Proving the ground-state spin of a seven-site cluster with 11 bonds as a hopping varies

The seven sites have one orbital each, and the 11 bonds are 1–2–3–4–5–6, 1–3, 1–5, 2–5, 3–5, 3–6 and 3–7. The Hamiltonian is H = −t Σ hᵢⱼ + U Σ nᵢ↑nᵢ↓, where hᵢⱼ = Σσ (c†ᵢσ cⱼσ + h.c.) hops along a bond. Here t = 1 and U = 8, so energies are in units of t.

Let H(λ) be this Hamiltonian with the hopping on 1–2 multiplied by λ. E(S) is the finite model's lowest energy with seven electrons and total spin S. Which spin is lowest at each point of 0.6 ≤ λ ≤ 1.2?

Lower bounds are rounded down, intervals where the spin is proved are rounded inwards, and those that contain a crossing outwards. Percentages come from the printed intervals.

Values on a grid prove nothing in between, but each E is a minimum of functions linear in λ, and so is concave. It therefore lies above the chord through any two lower bounds, between their points, and below the straight line ⟨H(λ)⟩ of any one trial state, whose slope is that state's hopping energy on the scaled bonds per unit λ. The lower bounds below come from verified Cholesky factorizations (the numbers of multiplets are 784 for S = 1/2 and 392 for S = 3/2; 1 s in all), and the lines from the lowest state at each point, rounded upwards.

λ | E(1/2) ≥ | line above E(1/2) | E(3/2) ≥ | line above E(3/2) | other spins ≥
0.6 | −2.2615 | −1.9106 − 0.5846λ | −2.4220 | −2.4241 + 0.0036λ | −1.7535
0.833 | −2.4207 | −1.7728 − 0.7776λ | −2.4218 | −2.4204 − 0.0016λ | −1.7555
0.85 | −2.4340 | −1.7618 − 0.7908λ | −2.4219 | −2.4201 − 0.002λ | −1.7557
1.2 | −2.7545 | −1.517 − 1.0312λ | −2.4239 | −2.4121 − 0.0097λ | −1.7614

The lines above E(1/2) from λ = 0.85 and 1.2 meet at λ ≈ 1.0183, at a height of −2.5671. The nearest rival chord, under E(3/2), is at −2.4229 there and clears both ends too, so S = 1/2 on that whole interval. Between λ = 0.85 and 0.833, the chord under E(3/2) minus the line −1.7618 − 0.7908λ above E(1/2) goes from 0.01208 to −0.0012636, which gives S = 1/2 from 0.85 down to 0.83461. The points were chosen one at a time, each near the middle of a long stretch that was still open. Using every interval's chords and the lines from its two ends, they decide this much:

point added | proved | share of the range left open
0.6 and 1.2 | S = 3/2 on (0.6, 0.794); S = 1/2 on (0.877, 1.2) | 14%
0.85 | S = 3/2 on (0.6, 0.8322); S = 1/2 on (0.8348, 1.2) | 0.43%
0.833 | S = 3/2 on (0.6, 0.83436); S = 1/2 on (0.83461, 1.2) | 0.042%

The quartet and the doublet cross somewhere in 0.83436 ≤ λ ≤ 0.83461. At λ = 0.833 their lines' slopes are −0.0016 and −0.7776, so raising λ favours the doublet.